From density inequalities to an energy bound: Ac⁷⁷⁺

Ac⁷⁷⁺ (magnesium-like actinium) has 12 electrons and a fixed nucleus, with H = Σᵢ(−½∇ᵢ² − 89/rᵢ) + W (continuum, nonrelativistic, atomic units), where W sums 1/rᵢⱼ over 66 pairs. A state with density ρ has kinetic energy T ≥ K∫ρ^(5/3) with K = 2.235 (Lieb–Thirring, with Frank, Hundertmark, Jex and Nam's constant), and ⟨W⟩ ≥ D(ρ) − C∫ρ^(4/3) with C = 1.68 (Lieb–Oxford), where D is the Hartree energy. Use them to bound Ac⁷⁷⁺'s lowest energy E.

Bounds are rounded outwards (lower ones down, upper ones up). Gaps and percentages come from the printed numbers.

The Hartree–Fock determinant [Ne] 3s² ¹S gives E ≤ −15802. It has T = 15803 against K∫ρ^(5/3) = 11509, and a repulsion 159 below its Hartree energy against the allowance C∫ρ^(4/3) = 335 (ρ spherically averaged). So Lieb–Thirring gives away 4294, or 27% of T, and Lieb–Oxford 176.

Without W, Lieb–Thirring gives E ≥ −1.471 × 89² × 12^(1/3) ≥ −26676, where the exact shells give −89²(2/2 + 8/8 + 2/18) ≥ −16723. To keep W, use D(ρ) ≥ ∫Vρ − D(σ), which drops D(ρ − σ) ≥ 0. Here σ is a sum of Gaussians of charges q and radii a, with the potential V = Σq erf(r/a)/r. Then E ≥ 12μ − D(σ) + ∫min[Kρ^(5/3) − Cρ^(4/3) − (89/r − V + μ)ρ], minimized over ρ at each point. With (q, a) = (0.1, 0.0013), (0.69, 0.0064), (2.6, 0.02), (8.6, 0.052) and μ = −600, E ≥ −25654. That is still 8931 below the bare shells.

Instead, apply Lieb–Thirring only to a share ε of T, just to tame the concave term, and keep the rest exact. As f(ρ) = εKρ^(5/3) − Cρ^(4/3) ≥ −C²ρ/(4εK), that costs about εT + 12C²/(4εK) = 15803ε + 3.79/ε, which suggests ε ≈ 0.015. The full bound is best at ε = 0.015, which leaves 12 electrons in h = −0.4925∇² − 89/r + V − C²/(0.06K), a shift of about 21.0. Then (q, a) = (1.3, 0.01), (7.3, 0.046), (3.3, 0.12) gives D(σ) ≤ 1045.0 (the unrounded sum of self-energies near 67.4, 462, 36.2 and cross terms near 227, 40.2, 212) and, per electron, the lower bounds 1s² −3755.7, 2s² −865.4, 2p⁶ −848.0, 3s² −380.2, so E ≥ −15090.6 − 1045.0 ≥ −16136.

A better line under f is a tangent to its convex envelope g, taken at the local value of σ: f(ρ) ≥ g(σ) + g′(σ)(ρ − σ). For ε = 0.019, g = f above ρ = (C/(2εK))³ = 7740, where the determinant has about 3.0 electrons. Now h = −0.4905∇² − 89/r + V + g′(σ), with (q, a) = (0.18, 0.0052), (1.3, 0.012), (7.3, 0.047), (3.2, 0.12). The tables give its terms at a few radii (adding V's parts as rounded), and then its filled levels beside the unscreened ones.

r | σ | V | g′(σ)
0.01 | 85600 | 18 + 99 + 173 + 30 = 320 | 38.7
0.02 | 19300 | 9 + 64 + 165 + 30 = 268 | −9.16
0.05 | 4350 | 4 + 26 + 127 + 28 = 185 | −16.6
0.1 | 303 | 2 + 13 + 73 + 24 = 112 | −16.6
0.2 | 20.7 | 0.9 + 6.5 + 36.5 + 15.7 = 59.6 | −16.6

subshell | electrons | −89²/(1.962n²) | determinant's orbital energy | level ≥
1s | 2 | −4037 | −3735 | −3723.2
2s | 2 | −1009 | −853 | −859.5
2p | 6 | −1009 | −835 | −844.6
3s | 2 | −449 | −360 | −375.7

With D(σ) ≤ 1066.3 (the unrounded sum of self-energies near 2.49, 56.2, 452, 34.0 and cross terms near 20.2, 31.4, 5.41, 221, 38.9, 205) and ∫[σg′(σ) − g(σ)] ≤ 51.9, E ≥ −14984.4 − 1066.3 − 51.9 ≥ −16103. Other shares, with σ refitted, give:

ε | constant shift: E ≥ | tangent: E ≥ | gain
0.005 | −16481 | −16481 | none
0.009 | −16208 | −16205 | 3
0.04 | −16391 | −16164 | 227
0.08 | −17053 | −16340 | 713

Evaluating each step in the determinant splits the gap (uncertified):

step | constant, ε = 0.015 | tangent, ε = 0.019
Lieb–Oxford | 176.00 | 176.00
Lieb–Thirring on εT | 64.41 | 81.59
replacing f by a line | 89.95 | 39.91
D(ρ − σ) | 0.23 | 0.05
the rest (orbital relaxation, mesh and rounding) | 3.41 | 3.45

The pointwise, constant and tangent bounds miss the determinant by 62%, 2.1% and 1.9% of its energy. In the last, Lieb–Oxford causes 58% of the gap. The bound −16103 closes 67% of the bare shells' gap. Onsager's smearing, which needs no share of T, gives the best bound, E ≥ −15942. The pointwise, constant and tangent bounds took 1, 0.9 and 6 seconds, but the constant one started from the σ of Onsager's bound, which took 3.